Temple and Lehmann bounds for a power plus a logarithm in the s wave

In the continuum in three dimensions, H = −∇² + V(r) (ħ = 1, mass ½), with V(r) = √r + 4 ln r. Bound the lowest level E with ℓ = 0, using N-term polynomials in r times r e^(−1.5r) or in r² times r e^(−0.7r²) as reduced radial functions. Errors are relative to the kinetic energy.

Bounds are rounded outwards (lower ones down, upper ones up), and Temple's parameter ρ is rounded down. Errors and the gap come from the printed numbers.

Temple's bound, E ≥ ⟨H⟩ − σ²/(ρ − ⟨H⟩) with σ² = ⟨H²⟩ − ⟨H⟩², follows from (H − E)(H − ρ) ≥ 0. It needs a ρ above ⟨H⟩ and no higher than the rest of this sector's spectrum. Interval arithmetic shows V ≥ 6.603 − 0.06502275/sinh²(0.65r) − 9.547824 sech²(0.65r). That Pöschl–Teller potential, a constant plus α²s(s − 1)/sinh²(αr) − α²b(b + 1) sech²(αr) with α = 0.65, s = 0.81 and b = 4.28, adds −α²(b − s − 2n)² to that constant for n nodes. It therefore has its second level at 6.603 − (0.65·1.47)² ≈ 5.690, so take ρ = 5.6. For reference, node counting gives 2.35228061 < E < 2.35228062, with a kinetic energy near 2.23. The tables give the N-term Ritz upper bound, that state's variance and Temple bound, and Lehmann's lower bound. Brackets give errors from the middle of the node count's interval.

For u = r e^(−1.5r), Hu/u = 3/r − 2.25 + √r + 4 ln r. ⟨1/r⟩ = 3/2 = 1.5, ⟨√r⟩ = 5√3 √π/16 ≈ 0.959369 and ⟨ln r⟩ ≈ −0.175828, so ⟨H⟩ ≈ 2.50606. The square is 9/r² − 13.5/r + 6/√r + 5.0625 − 4.5√r + r + 16 ln²(r) + 24 ln(r)/r − 18 ln r + 8√r ln r, so ⟨H²⟩ ≈ 40.5000 − 20.2500 + 6.9075 + 5.0625 − 4.3172 + 1.0000 + 6.8136 − 24.3298 + 3.1649 + 0.0349 ≈ 14.586 and σ² ≈ 8.306. Temple subtracts 8.306/3.094 ≈ 2.685.
With u normalized and ru added, the matrices of 1, H and H² are S ≈ [[1, 1], [1, 1.33333]], H ≈ [[2.50606, 2.49929], [2.49929, 4.85226]] and G ≈ [[14.5864, 0.673115], [0.673115, 26.7517]]. From the unrounded entries, Ritz's equation is λ² − 9.58529λ + 17.7408 ≈ 0. Lehmann's bound, the best Temple bound in the span, is the root below ρ of det(G − ρH − λ(H − ρS)), here λ² − 54.2493λ + 116.500 ≈ 0.
N | Ritz | its σ² | its Temple bound | Lehmann
1 | 2.51 (7.1%) | 8.31 | −0.18 (114%) | −0.18 (114%)
2 | 2.51 (7.1%) | 8.18 | −0.14 (112%) | 2.23 (5.5%)
3 | 2.389 (1.6%) | 1.52 | 1.91 (20%) | 2.311 (1.9%)
4 | 2.3548 (0.11%) | 0.0569 | 2.337 (0.69%) | 2.3480 (0.19%)
6 | 2.35243 (0.0067%) | 0.00765 | 2.3500 (0.10%) | 2.35149 (0.035%)
8 | 2.3522857 (0.00023%) | 0.00417 | 2.3510 (0.057%) | 2.35172 (0.025%)
At N = 8 (0.1 s), the Ritz state's innermost 1% of probability carries 97% of σ², and its outermost 1% carries 1%. The node count's ρ = 6.03 would take Lehmann's bound to 2.35185 (0.019%).

For u = r e^(−0.7r²), Hu/u = 4.2 + √r − 1.96r² + 4 ln r. ⟨√r⟩ ≈ 0.953385, ⟨r²⟩ = 15/14 ≈ 1.07143 and ⟨ln r⟩ ≈ −0.149991, so ⟨H⟩ ≈ 2.45342. The square is 17.64 + 8.4√r + r − 16.464r² − 3.92r^(5/2) + 3.8416r⁴ + 16 ln²(r) + 33.6 ln r + 8√r ln r − 15.68r² ln r, so ⟨H²⟩ ≈ 17.64000 + 8.00843 + 0.95365 − 17.64000 − 4.67158 + 7.35000 + 4.09917 − 5.03970 − 0.33940 − 3.08015 ≈ 7.2804 and σ² ≈ 1.2611. Temple subtracts 1.2611/3.1466 ≈ 0.4008.
Adding r²u gives S ≈ [[1, 1.07143], [1.07143, 1.91327]], H ≈ [[2.45342, 2.72748], [2.72748, 8.22107]] and G ≈ [[7.28041, 8.60249], [8.60249, 47.5396]]. From the unrounded entries, Ritz's equation is λ² − 9.23880λ + 16.6346 ≈ 0. Lehmann's is λ² − 11.2722λ + 18.9250 ≈ 0.
N | Ritz | its σ² | its Temple bound | Lehmann
1 | 2.46 (4.8%) | 1.26 | 2.05 (14%) | 2.05 (14%)
2 | 2.451 (4.4%) | 1.26 | 2.05 (14%) | 2.05 (14%)
3 | 2.376 (1.1%) | 0.619 | 2.18 (7.7%) | 2.21 (6.4%)
4 | 2.370 (0.79%) | 0.522 | 2.20 (6.8%) | 2.22 (5.9%)
6 | 2.3585 (0.28%) | 0.299 | 2.266 (3.9%) | 2.275 (3.5%)
8 | 2.3553 (0.14%) | 0.1985 | 2.294 (2.6%) | 2.299 (2.4%)
At N = 8 (0.7 s), the Ritz state's innermost 1% of probability carries 54% of σ², and its outermost 1% carries 4%.

With ρ = 5.6, the tables give at best 2.35172 ≤ E ≤ 2.3522857, a gap of 0.025%.